Which solvable potential comes closest to a Coulomb-plus-two-thirds-power potential for bottom–charm mesons?

In the continuum in three dimensions, H = −0.4∇² + V(r), in GeV and GeV⁻¹, for a reduced mass of 1.25, with V(r) = −0.4/r + 0.4r^(2/3). With n radial nodes, bound the levels (n = 0, ℓ = 0), (n = 1, ℓ = 0), (n = 1, ℓ = 1) and (n = 2, ℓ = 0) by pointwise comparison with solvable potentials. Errors, in brackets, are relative to the kinetic energy.

Bounds are rounded outwards (lower ones down, upper ones up). Errors and the gap come from the printed numbers.

Let U be V plus the centrifugal term. If U − W ≥ c everywhere, min–max puts each level above c plus W's level, and U − W ≤ c puts it below. Each c is proved in interval arithmetic, for rounded parameters. Only some of the forms tried are listed. On each side the last is the best, leaving aside any that barely improves on a simpler one. Errors are measured from the middle of the node count's interval.

For n = 0, ℓ = 0, U = −0.4/r + 0.4r^(2/3), and a validated node count gives 0.4905 < E < 0.4906, with a kinetic energy near 0.355.
- The Coulomb form, W = 0.4[s(s − 1)/r² − b/r], has the level 0.4[−b²/(2n + 2s)²]. With s = 1 and b = 1.8: W = −0.72/r and U − W ≥ 0.7171, tightest at r ≈ 1.1. Adding 0.4[−(1.8/2)²] ≈ −0.3240 gives E ≥ 0.393 (27%).
- The Pöschl–Teller form, W = 0.4[α²s(s − 1)/sinh²(αr) − α²b(b + 1) sech²(αr)], has the level 0.4[−α²(b − s − 2n)²] if b > s + 2n. With α = 0.79, s = 0.77 and b = 1.62: W = −0.044211244/sinh²(0.79r) − 1.059572016 sech²(0.79r) and U − W ≥ 0.6012, tightest at r ≈ 0.36 and 1.7. Adding 0.4[−(0.79·0.85)²] ≈ −0.1804 gives E ≥ 0.420 (20%).
- From below, the search found no gain from moving s away from 1 in the Coulomb form.
- The oscillator form, W = 0.4[s(s − 1)/r² + b²r²], has the level 0.4[b(4n + 2s + 1)]. With s = 1 and b = 0.512: W = 0.1048576r² and U − W ≤ 0.0315, tightest at r ≈ 1.7. Adding 0.4[0.512·3] ≈ 0.6144 gives E ≤ 0.646 (44%).
- The trigonometric Rosen–Morse form, W = 0.4[s(s − 1)α²/sin²(αr) − bα cot(αr)], has the level 0.4[−b²/(2n + 2s)² + α²(n + s)²] inside a wall at π/α. With α = 0.69, s = 1.1 and b = 1.6: W = 0.0209484/sin²(0.69r) − 0.4416 cot(0.69r) and U − W ≤ 0.4986, tightest at r ≈ 0.47 and 2.0. Adding 0.4[0.759² − (1.6/2.2)²] ≈ 0.0189 gives E ≤ 0.518 (7.7%).
- From above, the search found no gain from moving s away from 1 in the oscillator form.
The gap is 28%. This is how far the two best curves lie from U:
r | 0.33 | 0.74 | 1.4 | 2.3 | 3.3
probability inside r | 2% | 15% | 51% | 86% | 98%
Pöschl–Teller, below | 0.004 | 0.068 | 0.015 | 0.033 | 0.188
trigonometric Rosen–Morse, above | 0.025 | 0.011 | 0.009 | 0.004 | 0.146

For n = 1, ℓ = 0, U = −0.4/r + 0.4r^(2/3), and a validated node count gives 1.0384 < E < 1.0385, with a kinetic energy near 0.384.
- Coulomb, with s = 1 and b = 3.57: W = −1.428/r and U − W ≥ 1.1437, tightest at r ≈ 2.3. Adding 0.4[−(3.57/4)²] ≈ −0.3186 gives E ≥ 0.825 (56%).
- Pöschl–Teller, with α = 0.4, s = 0.7 and b = 4.23: W = −0.01344/sinh²(0.4r) − 1.4158656 sech²(0.4r) and U − W ≥ 1.1168, tightest at r ≈ 0.39 and 3.6. Adding 0.4[−(0.4·1.53)²] ≈ −0.14982 gives E ≥ 0.966 (19%).
- Oscillator, with s = 1 and b = 0.265: W = 0.02809r² and U − W ≤ 0.4645, tightest at r ≈ 3.6. Adding 0.4[0.265·7] ≈ 0.7420 gives E ≤ 1.207 (44%).
- Trigonometric Rosen–Morse, with α = 0.42, s = 1.3 and b = 2.54: W = 0.0275184/sin²(0.42r) − 0.42672 cot(0.42r) and U − W ≤ 0.8341, tightest at r ≈ 0.59 and 4.2. Adding 0.4[0.966² − (2.54/4.6)²] ≈ 0.2513 gives E ≤ 1.086 (12%).

For n = 1, ℓ = 1, U = −0.4/r + 0.4r^(2/3) + 0.8/r², and a validated node count gives 1.2801 < E < 1.2802, with a kinetic energy near 0.402.
- Coulomb, with s = 2 and b = 5.66: W = 0.8/r² − 2.264/r and U − W ≥ 1.4511, tightest at r ≈ 3.2. Adding 0.4[−(5.66/6)²] ≈ −0.3560 gives E ≥ 1.095 (46%).
- Pöschl–Teller, with α = 0.21, s = 1.64 and b = 8.15: W = 0.018514944/sinh²(0.21r) − 1.3154589 sech²(0.21r) and U − W ≥ 1.6211, tightest at r ≈ 1.3 and 5.1. Adding 0.4[−(0.21·4.51)²] ≈ −0.3588 gives E ≥ 1.262 (4.5%).
- Oscillator, with s = 2 and b = 0.224: W = 0.8/r² + 0.0200704r² and U − W ≤ 0.595, tightest at r ≈ 4.5. Adding 0.4[0.224·9] ≈ 0.8064 gives E ≤ 1.402 (30%).
- Trigonometric Rosen–Morse, with α = 0.29, s = 2.57 and b = 4.81: W = 0.135734036/sin²(0.29r) − 0.55796 cot(0.29r) and U − W ≤ 1.0521, tightest at r ≈ 1.4 and 5.2. Adding 0.4[1.0353² − (4.81/7.14)²] ≈ 0.2472 gives E ≤ 1.300 (4.9%).

For n = 2, ℓ = 0, U = −0.4/r + 0.4r^(2/3), and a validated node count gives 1.3926 < E < 1.3927, with a kinetic energy near 0.440.
- Coulomb, with s = 1 and b = 5.62: W = −2.248/r and U − W ≥ 1.4461, tightest at r ≈ 3.2. Adding 0.4[−(5.62/6)²] ≈ −0.3509 gives E ≥ 1.095 (68%).
- Pöschl–Teller, with α = 0.28, s = 0.69 and b = 6.96: W = −0.006707904/sinh²(0.28r) − 1.737394176 sech²(0.28r) and U − W ≥ 1.465, tightest at r ≈ 0.39 and 5.2. Adding 0.4[−(0.28·2.27)²] ≈ −0.1616 gives E ≥ 1.303 (20%).
- Oscillator, with s = 1 and b = 0.199: W = 0.0158404r² and U − W ≤ 0.6956, tightest at r ≈ 5.3. Adding 0.4[0.199·11] ≈ 0.8756 gives E ≤ 1.572 (41%).
- Trigonometric Rosen–Morse, with α = 0.31, s = 1.56 and b = 3.66: W = 0.033581184/sin²(0.31r) − 0.45384 cot(0.31r) and U − W ≤ 1.0826, tightest at r ≈ 0.76 and 6.0. Adding 0.4[1.1036² − (3.66/7.12)²] ≈ 0.3815 gives E ≤ 1.465 (16%).

By these comparisons, the step from (n = 1, ℓ = 1) up to (n = 2, ℓ = 0) is between 0.003 and 0.21, which proves their order.